Five impenetrable particles of unequal masses

Point particles of masses 1, 2, 1, 3 and 2 keep that order in a hard box of length 1. H = −Σ(1/mᵢ)∂ᵢ², and ψ vanishes at every contact, so this is a billiard in a 5-simplex. Bound its ground energy E, in units of π².

Bounds are rounded outwards (lower ones down, upper ones up). Percentages come from the printed bounds.

Equal masses m are free fermions with E = 55/m, and adding mass lowers E, so 55/3 ≤ E ≤ 55.

Let s₀, …, s₅ be the gaps. Their product φ is positive, and its local energy Hφ/φ, whose minimum is a lower bound (Barta), is 2/(s₀s₁) + 1/(s₁s₂) + 2/(s₂s₃) + 2/(3s₃s₄) + 1/(s₄s₅). Apply AM–GM with the weights (8, 3, 7, 3, 6)/27. The resulting monomial is least at s = (8, 11, 10, 10, 9, 6)/54, so π²E ≥ 8×27³/(6⁹·7⁷·8¹⁶·9¹²·10²⁰·11¹¹·12⁶)^(1/27), or E ≥ 22.92.

Dropping the kinetic energy of every (k + 1)-th particle turns it into a wall that may stand anywhere. A block between walls costs e/length², and by Hölder the blocks together cost at least (Σ∛e)³. Unequal blocks are triangles and tetrahedra, certified by finite elements. Their e and all cube roots are rounded down.

k | frozen particles | blocks' masses and e | cost
1 | 1, 3, 5 | (2) 1/2; (3) 1/3 | (0.793 + 0.693)³ ≥ 3.281
1 | 2, 4 | (1) 1; (1) 1; (2) 1/2 | (1 + 1 + 0.793)³ ≥ 21.78
2 | 1, 4 | (2, 1) 3.643; (2) 1/2 | (1.538 + 0.793)³ ≥ 12.66
2 | 2, 5 | (1) 1; (1, 3) 3.111 | (1 + 1.459)³ ≥ 14.86
2 | 3 | (1, 2) 3.643; (3, 2) 2.062 | (1.538 + 1.272)³ ≥ 22.18
3 | 1, 5 | (2, 1, 3) 7.924 | (1.993)³ ≥ 7.916
3 | 2 | (1) 1; (1, 3, 2) 8.346 | (1 + 2.028)³ ≥ 27.76
3 | 3 | (1, 2) 3.643; (3, 2) 2.062 | (1.538 + 1.272)³ ≥ 22.18
3 | 4 | (1, 2, 1) 11.72; (2) 1/2 | (2.271 + 0.793)³ ≥ 28.76

Each particle moves in k of its k + 1 rows, so E ≥ 3.281 + 21.78 ≥ 25.06, E ≥ (12.66 + 14.86 + 22.18)/2 ≥ 24.85 and E ≥ (7.916 + 27.76 + 22.18 + 28.76)/3 ≥ 28.87. From above, try Πsᵃ, with a power a for each gap.

gap | adjacent Σ1/m | a | Σ(1/m)/(2a − 1) | mean s
s₀ | 1 | 5/4 | 2/3 | 3.5/22 = 0.159
s₁ | 1 + 1/2 = 3/2 | 3/2 | 3/4 | 4/22 = 0.182
s₂ | 1/2 + 1 = 3/2 | 3/2 | 3/4 | 4/22 = 0.182
s₃ | 1 + 1/3 = 4/3 | 3/2 | 2/3 | 4/22 = 0.182
s₄ | 1/3 + 1/2 = 5/6 | 5/4 | 5/9 | 3.5/22 = 0.159
s₅ | 1/2 | 1 | 1/2 | 3/22 = 0.136

With Σ(2a + 1) = 22 and the fourth column's sum, Dirichlet's integral gives π²E ≤ 21×20×(35/9)/4. A polynomial factor improves on it:

degree | terms | E ≤ | excess over 28.87 | time
0 | 1 | 41.38 | 43% | 5 ms
1 | 6 | 41.25 | 43% | 4 ms
2 | 21 | 37.70 | 31% | 6 ms
3 | 56 | 37.05 | 28% | 10 ms

So 28.87 ≤ E ≤ 37.05, where the lower bound is that of k = 3. The last trial state has the mean gaps (0.162, 0.187, 0.188, 0.181, 0.153, 0.129).